Eight pairs in 16 levels of a triaxial oscillator, with two bands

A grain has 16 twofold levels at ε₁, …, ε₁₆ = 0, 1.2, 2.9, 5.2, 5.8, 6.9, 7.5, 8.7, 10.4, 11, 11.5, 12.1, 12.7, 13.3, 14.4, 15. With b_i† creating a pair in level i and n_i = b_i†b_i = 0 or 1, H = Σ 2ε_i n_i − Σ G_ij b_i†b_j, where G_ij = 0.8 among odd levels, 0.4 among even ones and −0.3 between the two. Bound the lowest energy E of 16 electrons that are all paired (12,870 states).

Bounds are rounded outwards (lower ones down, upper ones up). Gaps come from the printed numbers.

The best single filling of eight levels gives E ≤ 76.4 − 4.8 = 71.6. Second-order perturbation theory lowers that by 0.8²/5.8 + 0.8²/8 + 0.8²/9.2 + 0.8²/10.4 + … (64 terms) ≈ 1.214, to 70.386, which the bounds below show to be over E. ⟨H⟩ is linear in the positive matrix P_ij = ⟨b_i†b_j⟩ of trace 8, and a single pair's energies are ≥ −1.41, 1.90, 4.78, 9.70, …, so E ≥ 8·(−1.41) = −11.28. Yang's cap of 8·9/16 = 9/2 on P's eigenvalues gives E ≥ (9/2)·(−1.41) + (7/2)·1.90 ≥ 0.30.

Projected BCS gives E ≤ 69.160 and diagonalization gives E ≤ 68.981, a gain of 2.619 on the single filling, and gaps are shares of that. Minimizing ⟨H⟩ under more and more conditions that every state obeys (⪰ 0 marks a Gram matrix) gives lower bounds:
(1) P ⪰ 0, ⟨n_i⟩ ≤ 1 and Σ⟨n_i⟩ = 8 (136 moments, 50 ms): E ≥ 35.138, gap 1292%. This optimum has |P(1,2)| = 1.00, above √((1 − ⟨n₁⟩)(1 − ⟨n₂⟩)) = √((1 − 1.00)(1 − 1.00)), which (2) forbids.
(2) Holes, ⟨b_i b_j†⟩ ⪰ 0 (136 moments, 50 ms): E ≥ 67.343, gap 63%.
(3) Positive density matrices for all 120 sets of two levels (256 moments, 0.3 s): E ≥ 67.343, no gain to these digits.
(4) ⟨n_i n_j⟩ ⪰ 0 and Σ_j ⟨n_i n_j⟩ = 8⟨n_i⟩ (256 moments, 0.2 s): E ≥ 68.654, gap 12%. This optimum violates (5), with the eigenvalue −0.014 at k = 10.
(5) The 32 matrices ⟨m b_i†b_j + (1 − m) b_j b_i†⟩ ⪰ 0, with m = n_k or 1 − n_k and i, j ≠ k (256 moments, 0.5 s): E ≥ 68.654, no gain to these digits.
(6) Both halves of (5) separately, with Σ_(k≠i,j) ⟨n_k b_i†b_j⟩ = 7 P_ij for i ≠ j (1,936 moments, 5 s): E ≥ 68.738, gap 9.3%.
At (5), dropping (2) gives 68.540, (3) gives 67.440 and (4) gives 68.069.

Some of the moments at some of these optima (uncertified), beside the trial states':
optimum | (1) | (2) | (4) | (6) | projected BCS | diagonalization
⟨n₁⟩ | 1.00 | 0.95 | 0.98 | 0.98 | 0.98 | 0.98
⟨n₅⟩ | 1.00 | 0.72 | 0.92 | 0.92 | 0.93 | 0.93
⟨n₆⟩ | 0.83 | 0.74 | 0.92 | 0.93 | 0.95 | 0.94
⟨n₇⟩ | 1.00 | 0.55 | 0.84 | 0.84 | 0.86 | 0.86
⟨n₈⟩ | 0.22 | 0.53 | 0.77 | 0.77 | 0.80 | 0.80
⟨n₉⟩ | 0.29 | 0.48 | 0.21 | 0.21 | 0.19 | 0.19
⟨n₁₀⟩ | 0.08 | 0.25 | 0.10 | 0.09 | 0.06 | 0.07
⟨n₁₁⟩ | 0.20 | 0.41 | 0.12 | 0.12 | 0.11 | 0.11
⟨n₁₂⟩ | 0.06 | 0.12 | 0.05 | 0.05 | 0.03 | 0.04
⟨n₁₆⟩ | 0.03 | 0.04 | 0.02 | 0.02 | 0.01 | 0.01
P(8,1) | −0.47 | −0.14 | −0.06 | −0.06 | −0.05 | −0.05
P(8,7) | −0.47 | −0.46 | −0.13 | −0.15 | −0.15 | −0.14
P(8,9) | −0.25 | −0.49 | −0.26 | −0.28 | −0.24 | −0.25
P(8,10) | 0.13 | 0.35 | 0.23 | 0.21 | 0.14 | 0.17
P(8,16) | 0.08 | 0.13 | 0.08 | 0.08 | 0.07 | 0.07
P's top eigenvalue | 8.00 | 3.70 | 1.89 | 1.87 | 1.72 | 1.74

In all, E is 68.738 to 68.981, with the lower bound from step (6), whose own certificate isn't printed. Other sectors are bounded by separate runs of step (6) and of the trial states. A single electron added to level 9 blocks it and brings ε = 10.4, for an energy of 80.334 to 80.435, while 8 pairs have 68.738 to 68.981 and 9 have 87.874 to 88.147. The first minus the mean of the other two, an odd–even difference, is 1.770 to 2.129, so an unpaired electron in this level costs energy.